Exactly solvable pieces for the SU(3) Heisenberg model on a bond-depleted simple cubic lattice, J = (1, 1/2)

SU(3) spins, each with three colours, sit on an infinite simple cubic lattice with 1/4 of its bonds removed. Its 3D cell has four sites (A1 to A3, B), and B(0,1,0) is B shifted by (0,1,0) cells. Each cell's nine bonds form two symmetry classes:
class 1, J₁ = 1: A1–B, A2–B, A3–B(0,1,0) (making three-arm stars)
class 2, J₂ = 1/2: A1–A2(0,0,1), A1–A2(1,1,1), A1–A3, A1–A3(1,0,1), A2–A3, A2–A3(0,−1,−1) (making a connected net)
H = Σ J Pᵢⱼ counts each bond once, and Pᵢⱼ swaps two sites' colours. Bound the ground-state energy per site, e.

Decimal bounds are rounded outwards (lower ones down, upper ones up). Gaps and percentages come from the printed numbers.

Let pₖ be the mean of ⟨P⟩ over class k. The classes have 3/4 and 3/2 bonds per site, so e = (3/4)p₁ + (3/4)p₂. An operator inequality on a small piece, averaged over its symmetry copies, constrains p₁ and p₂ in any state. Minimizing e under such constraints gives a lower bound. A piece's sites are numbered as listed. The sum C of all swaps within a set equals Σ (column − row) over the boxes of its Young diagram, which has at most three rows, and subsets' diagrams combine by the Littlewood–Richardson rule. Diagrams are given by row lengths, in the order of the C terms.

Single bonds allow −1 ≤ p₁, p₂ ≤ 1, so e ≥ −3/2, with the optimum p = (−1, −1).

Stars.
(a) On the three-arm star {B, A1, A2, A3(0,−1,0)}, P₁₂+P₁₃+P₁₄ = C(1…4) − C(2…4) has minimum −2, at [2,1,1] [2,1] (C = −2, 0), and next −1, at [3,1] [3] (C = 2, 3). Its three bonds of class 1 give 3p₁ ≥ −2, which the last optimum's −3 violates.
(b) On the five-arm star {A1, A3, B, A2(0,0,1), A3(1,0,1), A2(1,1,1)}, P₁₂+P₁₃+P₁₄+P₁₅+P₁₆ = C(1…6) − C(2…6) has minimum −2, at [3,2,1] [3,2] (C = 0, 2) and [4,1,1] [4,1] (C = 3, 5), and next −1, for example at [2³] [2,2,1] (C = −3, −2). Its bonds 1–3 (class 1) and 1–2, 1–4, 1–5, 1–6 (class 2) give p₁ + 4p₂ ≥ −2, which the last optimum's −5 violates.
By (a) and (b), e = (3/16)(3p₁) + (3/16)(p₁ + 4p₂) ≥ −3/8 − 3/8 = −3/4, now at p = (−2/3, −1/3).

Complete multipartite pieces.
(c) On the square {A1, A2, A3, B} (opposite corners first), P₁₃+P₁₄+P₂₃+P₂₄ = C(1…4) − C(3,4) − C(1,2) has minimum −2, at [2,1,1] [2] [1,1] (C = −2, 1, −1) and [2,2] [2] [2] (C = 0, 1, 1), up to swapping like groups of sites, and next 0, for example at [2,1,1] [1,1] [1,1] (C = −2, −1, −1). Its bonds 1–4, 2–4 (class 1) and 1–3, 2–3 (class 2) give 2p₁ + 2p₂ ≥ −2, which the last optimum's −2 just meets.
They gain nothing, as p = (−2/3, −1/3) still satisfies the one inequality kept for these pieces.

Trial states give upper bounds.
A group of n sites, antisymmetrized in n colours, has P = −1 inside. Between groups of n and m sites with s colours in common, ⟨P⟩ = s/(nm).
Colour {A1, A2, B} with 1,2,3, {A3, A1(0,1,0), B(0,1,0)} with 1,2,3, {A1(0,0,1), A3(0,0,1), A2(0,0,2)} with 1,2,3 and {A2(0,0,1), B(0,0,1), A3(0,−1,1)} with 1,2,3, and repeat by (1,1,−1), (1,0,1) and (0,1,1). Then p₁ = (6 × (−1) + 3 × 1/3)/9 = −5/9 and p₂ = (2 × (−1) + 16 × 1/3)/18 = 5/27, so e ≤ −5/18 < −0.2777.
Random colours have e = 1/2, and the trial state gains 7/9 on that.

Each row keeps the pieces above it, except in the last column. Gaps run from the exact fractions above to the −5/18 of the trial state, relative to that gain.
pieces added | inequalities kept for these pieces (the strongest for each left side) | e ≥ | gap | e ≥ from these and single bonds
single bonds | 4 | −1.5000 | 157% | −1.5000
stars | 6 | −0.7500 | 61% | −0.7500
complete multipartite pieces | 1 | −0.7500 | 61% | −0.7500
The last column also rests on:
  for complete multipartite pieces, e = (3/8)(2p₁ + 2p₂) ≥ −3/4
Of the inequalities kept in all rows together, four aren't printed above, as no bound in the table needs them.

So −0.7500 ≤ e ≤ −0.2777. The trial state leaves slack 1/3 in (a) and 59/27 in (b). Multiplied by 3/16 and 3/16, that is 13% and 87% of the gap of 17/36. With e ≤ −5/18, the inequalities above force −0.667 ≤ p₁ ≤ 0.173; −0.544 ≤ p₂ ≤ 0.297.

With unweighted pieces alone, the bound depends on the number of colours as follows:
colours | inequalities that decide | e ≥
2 | 3p₁ ≥ −1 (three-arm star); p₁ + 4p₂ ≥ −1 (five-arm star) | −3/8
3 | 3p₁ ≥ −2 (three-arm star); p₁ + 4p₂ ≥ −2 (five-arm star) | −3/4
4 | p₁ ≥ −1 (bond); p₁ + 4p₂ ≥ −3 (five-arm star) | −9/8
5 | p₁ ≥ −1 (bond); p₁ + 4p₂ ≥ −4 (five-arm star) | −21/16
6 or 8 | p₁ ≥ −1 (bond); p₂ ≥ −1 (bond) | −3/2